Ground-state bootstrap of two planar rotors with nematic coupling

The angles φⱼ have period 2π, and nⱼ = −i ∂/∂φⱼ has no cut-off. H = 0.5n₁² + 2n₂² + V, with
  V = 3 cos(φ₁ − φ₂) + 4 cos 3φ₁ + 4 cos 3φ₂ − 6 cos(2φ₁ − 2φ₂).
Bound the ground energy E₀ on both sides.

Bounds are rounded outwards (lower ones down, upper ones up). Gaps and growth factors come from the printed numbers.

The ground state is invariant under (φ₁, φ₂) → (−φ₁, −φ₂). For an angle θ, write i[H, θ] = 2κm with [θ, m] = i, and V′ = i[m, V]. The stationarity of m sin tθ is the recursion 2κt⟨m cos tθ m⟩ = ⟨V′ sin tθ⟩ − ½κt³⟨cos tθ⟩. For instance, at t = 1:
  θ = 3φ₁: κ = 4.5, m = (1/3)n₁, V′ = −sin(φ₁ − φ₂) − 4 sin 3φ₁ + 4 sin(2φ₁ − 2φ₂)
    ⟨m cos θ m⟩ = (−8 − 9⟨cos 3φ₁⟩ − 2⟨cos(2φ₁ + φ₂)⟩ + 8⟨cos(φ₁ + 2φ₂)⟩ + 2⟨cos(4φ₁ − φ₂)⟩ + 8⟨cos 6φ₁⟩ − 8⟨cos(5φ₁ − 2φ₂)⟩)/36
  θ = 2φ₁ − 2φ₂: κ = 10, m = 0.1n₁ − 0.4n₂, V′ = −1.5 sin(φ₁ − φ₂) − 1.2 sin 3φ₁ + 4.8 sin 3φ₂ + 6 sin(2φ₁ − 2φ₂)
    ⟨m cos θ m⟩ = (60 − 15⟨cos(φ₁ − φ₂)⟩ − 48⟨cos(2φ₁ + φ₂)⟩ − 12⟨cos(φ₁ + 2φ₂)⟩ − 100⟨cos(2φ₁ − 2φ₂)⟩ + 15⟨cos(3φ₁ − 3φ₂)⟩ + 12⟨cos(5φ₁ − 2φ₂)⟩ + 48⟨cos(2φ₁ − 5φ₂)⟩ − 60⟨cos(4φ₁ − 4φ₂)⟩)/400
  θ = φ₁ − φ₂: κ = 2.5, m = 0.2n₁ − 0.8n₂, V′ = −3 sin(φ₁ − φ₂) − 2.4 sin 3φ₁ + 9.6 sin 3φ₂ + 12 sin(2φ₁ − 2φ₂)
    ⟨m cos θ m⟩ = −0.3 + 0.95⟨cos(φ₁ − φ₂)⟩ − 0.24⟨cos(2φ₁ + φ₂)⟩ − 0.96⟨cos(φ₁ + 2φ₂)⟩ + 0.3⟨cos(2φ₁ − 2φ₂)⟩ + 0.24⟨cos(4φ₁ − φ₂)⟩ + 0.96⟨cos(φ₁ − 4φ₂)⟩ − 1.2⟨cos(3φ₁ − 3φ₂)⟩

For a real periodic F, H is the local energy ε = (H exp F)/exp F plus a positive form in the operators ∂ⱼ − ∂ⱼF. Take
  F = −0.79 cos(φ₁ − φ₂) − 0.42 cos 3φ₁ − 0.15 cos 3φ₂ + 0.26 cos(2φ₁ − 2φ₂)
  ∂₁F = 0.79 sin(φ₁ − φ₂) + 1.26 sin 3φ₁ − 0.52 sin(2φ₁ − 2φ₂)
  ∂₂F = −0.79 sin(φ₁ − φ₂) + 0.45 sin 3φ₂ + 0.52 sin(2φ₁ − 2φ₂)
  ε = −1.717525 + 2.052 cos(φ₁ − φ₂) + 2.11 cos 3φ₁ − 0.0297 cos(2φ₁ + φ₂) − 0.3834 cos(φ₁ + 2φ₂) + 1.3 cos 3φ₂ − 2.619875 cos(2φ₁ − 2φ₂) + 0.4977 cos(4φ₁ − φ₂) + 0.711 cos(φ₁ − 4φ₂) + 0.3969 cos 6φ₁ − 1.027 cos(3φ₁ − 3φ₂) + 0.2025 cos 6φ₂ − 0.3276 cos(5φ₁ − 2φ₂) − 0.468 cos(2φ₁ − 5φ₂) + 0.338 cos(4φ₁ − 4φ₂)
A sum of squares proves ε ≥ −6, so E₀ ≥ −6. With more harmonics,
  F = −1.12 cos(φ₁ − φ₂) − 0.44 cos 3φ₁ − 0.19 cos 3φ₂ + 0.25 cos(2φ₁ − 2φ₂) − 0.03 cos(φ₁ − 4φ₂) + 0.02 cos(3φ₁ − 3φ₂)
  ε = −2.660125 + 1.3882 cos(φ₁ − φ₂) + 2.0884 cos 3φ₁ − 0.1539 cos(2φ₁ + φ₂) − 0.8193 cos(φ₁ + 2φ₂) + 0.334 cos 3φ₂ − 1.764 cos(2φ₁ − 2φ₂) + 0.7392 cos(4φ₁ − φ₂) + 0.3018 cos(φ₁ − 4φ₂) + 0.4356 cos 6φ₁ − 0.95 cos(3φ₁ − 3φ₂) − 0.0198 cos(2φ₁ + 4φ₂) + 0.3249 cos 6φ₂ − 0.33 cos(5φ₁ − 2φ₂) − 0.2844 cos(2φ₁ − 5φ₂) + 0.1643 cos(4φ₁ − 4φ₂) + 0.1368 cos(φ₁ − 7φ₂) − 0.0396 cos(6φ₁ − 3φ₂) − 0.1959 cos(3φ₁ − 6φ₂) + 0.075 cos(5φ₁ − 5φ₂) + 0.014625 cos(2φ₁ − 8φ₂) − 0.0153 cos(4φ₁ − 7φ₂) + 0.0045 cos(6φ₁ − 6φ₂)
Now ε ≥ −5.58, so E₀ ≥ −5.58.

At level L, an operator O combines products of up to L of V's exponentials, and of up to L − 1 with one nⱼ. Every state has ⟨O†O⟩ ≥ 0, and the ground state is stationary and has ⟨O†[H, O]⟩ ≥ 0 too. The least and greatest ⟨H⟩ that they allow bound E₀, by exactly checked semidefinite duals. The gap is from the lower bound to the best trial energy, relative to the energy gained from V, −E₀ ≈ 4.90.

L | operators | lower, from ⟨O†O⟩ alone | lower | upper | gap | seconds
1 | 11 | −5.83 | −5.50 | none | 0.12 | 0.08
2 | 49 | −4.922 | −4.8980 | −0.38 | 5.5×10⁻⁴ | 1

Trial states give E₀ ≤ −4.03 (a product state) and E₀ ≤ −4.8953 (all |nⱼ| ≤ 15). With constraints left out at level 2:

restriction | lower | distance from the best trial energy grows by
⟨O†[H, O]⟩ ≥ 0 only at level 1, stationarity kept | −4.916 | ×7.7
no product of two exponentials | −4.958 | ×23
no new operator uses 3φ₁ | −4.975 | ×30
no new operator uses φ₁ − φ₂ | −4.911 | ×5.8
no new operator uses 3φ₂ | −4.918 | ×8.4

The constraints bound other means too. The last two columns are uncertified.

mean of | certified at level 2, with ⟨H⟩ ≤ the trial energy | an optimum of ⟨O†O⟩ ≥ 0 at level 1 | product state
cos(2φ₁ − 2φ₂) | [0.4811, 0.4883] | 0.51 | 0.34
cos(φ₁ − φ₂) | [−0.831, −0.816] | −0.78 | −0.76
cos 3φ₁ | [−0.493, −0.459] | −0.49 | −0.68
cos 3φ₂ | [−0.035, −0.020] | −0.14 | 0.10
n₁² | [1.87, 2.03] | 1.55 | 2.94
n₁n₂ | [−0.724, −0.696] | −0.58 | 0 within 10⁻⁴
n₂² | [0.750, 0.780] | 0.64 | 0.58

Second-order perturbation theory gives −5.822, which is provably too low. The harmonic approximation min V + ½Σω, with min V ≈ −11.461 and ω ≈ 5.33, 13.07, gives −2.261, which is provably too high.